Counting the levels of a three-quarter-power potential for strangeonium

In the continuum in three dimensions, H = −2∇² + V(r), in GeV and GeV⁻¹, for two quarks of mass 0.5, with V(r) = −0.6/r^(3/4) + 0.3r^(3/4). For E = 2.5, 2 and 1.6, limit the number N(ℓ) of levels below E with angular momentum ℓ, and the total Σ(2ℓ + 1)N(ℓ).

Limits and their constants are rounded outwards to the digits shown (lower ones down, upper ones up), before being turned into whole counts. The tables' limits and the percentages come from the printed numbers.

In t = ln r, N(ℓ) counts the levels of −d²/dt² − q below −λ², where λ = ℓ + ½ and q = r²(E − V)/2. At E = 2.5, q = 0.05(6r^(5/4) + 25r² − 3r^(11/4)), which peaks at r ≈ 11 and vanishes at 17.5. As q ≤ 47.8 ≤ 7.5², only ℓ ≤ 6 can count (Hardy). Each nodal interval needs its own share of ∫q₊^p dt, where q₊ = max(q, 0) (Bargmann for p = 1, otherwise Glaser–Martin–Grosse–Thirring):
∫q₊ dt ≈ 57.070, times 1/2, gives N ≤ 28.54/λ
∫q₊² dt ≈ 1837.2, times 3/16, gives N ≤ 344.5/λ³
∫q₊⁴ dt ≈ 2895800, times 945/8192, gives N ≤ 334100/λ⁷
∫√q₊ dt ≈ 12.865, times 2/π, gives N ≤ 8.20, as V is monotonic (Calogero–Cohn)
Solvable wells in t, with y ∝ r^b, give both limits. Morse's c + A(2y − y²) has ⌈(√A − √(λ² − c))/|b| − ½⌉ levels. Pöschl and Teller's c + Ay/(1 + y)² has ⌈(√(A + b²/4) − 2√(λ² − c))/b − ½⌉ levels. A negative count means none. Interval arithmetic proves:
(a) Aimed at ℓ = 4, y = (r/11)^(3/2) allows q ≥ −7.9 + 54(2y − y²), so N ≥ ⌈4.398 − 2√(λ² + 7.9)/3⌉.
(b) Aimed at ℓ = 0, y = (r/11)² allows q ≥ 47(2y − y²), so N ≥ ⌈2.927 − λ/2⌉.
(c) Aimed at ℓ = 4, y = (r/10)⁴ allows q ≤ 11.13 + 180y/(1 + y)², so N ≤ ⌈2.892 − √(λ² − 11.13)/2⌉ for λ² > 11.13.
(d) Aimed at ℓ = 0, y = (r/11)^(5/4) allows q ≤ 49(2y − y²), so N ≤ ⌈5.100 − 4λ/5⌉.
The table has the three integral limits that depend on λ, which are to be rounded down, and the lettered ones, which are to be rounded up. Then come the range that all the limits prove, Calogero and Cohn's included, and the true N from a validated node count.
ℓ | p=1 | p=2 | p=4 | (a) | (b) | (c) | (d) | proved | N
0 | 57.1 | 2760 | 42800000 | 2.49 | 2.67 | none | 4.70 | 3–5 | 4
1 | 19.1 | 103 | 19600 | 2.27 | 2.17 | none | 3.90 | 3–4 | 3
2 | 11.5 | 22.1 | 548 | 1.89 | 1.67 | none | 3.10 | 2–4 | 3
3 | 8.16 | 8.04 | 51.93 | 1.40 | 1.17 | 2.37 | 2.30 | 2–3 | 2
4 | 6.35 | 3.79 | 8.95 | 0.86 | 0.67 | 1.39 | 1.50 | 1–2 | 1
5 | 5.19 | 2.08 | 2.20 | 0.28 | 0.17 | 0.71 | 0.70 | 1 | 1
6 | 4.40 | 1.26 | 0.69 | −0.33 | −0.33 | 0.11 | −0.10 | 0 | 0
The total, 62, is bracketed by 3 + 9 + 10 + 14 + 9 + 11 = 56 and 5 + 12 + 20 + 21 + 18 + 11 = 87. For ℓ ≤ 6, Bargmann alone allows 386, and all the integrals 177. Numerically, as λ rises from ½, N drops at λ ≈ 1.01, 2.74, 4.43 and 6.09. These have Σλ ≈ 14.27 and Σλ³ ≈ 334.4, which are 50% and 97% of their Lieb–Thirring limits, 28.54 and 344.5.

At E = 2, q = 0.3r^(5/4) + r² − 0.15r^(11/4), which peaks at r ≈ 8.6 and vanishes at 13.3. As q ≤ 22.67 ≤ 5.5², only ℓ ≤ 4 can count. The integrals are about 27.344, 416.59, 147560 and 8.9981, so N ≤ 13.68/λ, 78.12/λ³, 17030/λ⁷ and 5.73.
(a) Aimed at ℓ = 3, y = (r/8.6)^(3/2) allows q ≥ −5.34 + 28(2y − y²), so N ≥ ⌈3.027 − 2√(λ² + 5.34)/3⌉.
(b) Aimed at ℓ = 0, y = (r/7.7)^(3/2) allows q ≥ −1.06 + 19(2y − y²), so N ≥ ⌈2.405 − 2√(λ² + 1.06)/3⌉.
(c) Aimed at ℓ = 3, y = (r/8.1)⁴ allows q ≤ 7.76 + 64y/(1 + y)², so N ≤ ⌈1.562 − √(λ² − 7.76)/2⌉ for λ² > 7.76.
(d) Aimed at ℓ = 0, y = (r/8.6)^(5/4) allows q ≤ 23(2y − y²), so N ≤ ⌈3.337 − 4λ/5⌉.
ℓ | p=1 | p=2 | p=4 | (a) | (b) | (c) | (d) | proved | N
0 | 27.4 | 625 | 2180000 | 1.45 | 1.64 | none | 2.94 | 2–3 | 3
1 | 9.12 | 23.2 | 997 | 1.19 | 1.19 | none | 2.14 | 2–3 | 2
2 | 5.48 | 4.9997 | 27.91 | 0.75 | 0.60 | none | 1.34 | 1–2 | 1
3 | 3.91 | 1.83 | 2.65 | 0.23 | −0.03 | 0.51 | 0.54 | 1 | 1
4 | 3.04 | 0.86 | 0.46 | −0.35 | −0.68 | −0.20 | −0.26 | 0 | 0
The total, 21, is bracketed by 2 + 6 + 5 + 7 = 20 and 3 + 9 + 10 + 7 = 29.

At E = 1.6, q = 0.3r^(5/4) + 0.8r² − 0.15r^(11/4), which peaks at r ≈ 6.6 and vanishes at 10.1. As q ≤ 11.12 ≤ 3.5², only ℓ ≤ 2 can count. The integrals are about 13.602, 101.38, 8631.1 and 6.4276, so N ≤ 6.801/λ, 19.01/λ³, 995.7/λ⁷ and 4.10.
(a) Aimed at ℓ = 0, y = (r/6.2)^(3/2) allows q ≥ −0.86 + 11(2y − y²), so N ≥ ⌈1.711 − 2√(λ² + 0.86)/3⌉.
(b) Aimed at ℓ = 0, y = (r/6.6)^(5/4) allows q ≤ 0.12 + 11(2y − y²), so N ≤ ⌈2.154 − 4√(λ² − 0.12)/5⌉.
ℓ | p=1 | p=2 | p=4 | (a) | (b) | proved | N
0 | 13.7 | 153 | 128000 | 1.008 | 1.87 | 2 | 2
1 | 4.54 | 5.64 | 58.3 | 0.53 | 0.99 | 1 | 1
2 | 2.73 | 1.22 | 1.64 | −0.07 | 0.18 | 0–1 | 1
The total, 10, is bracketed by 2 + 3 = 5 and 2 + 3 + 5 = 10.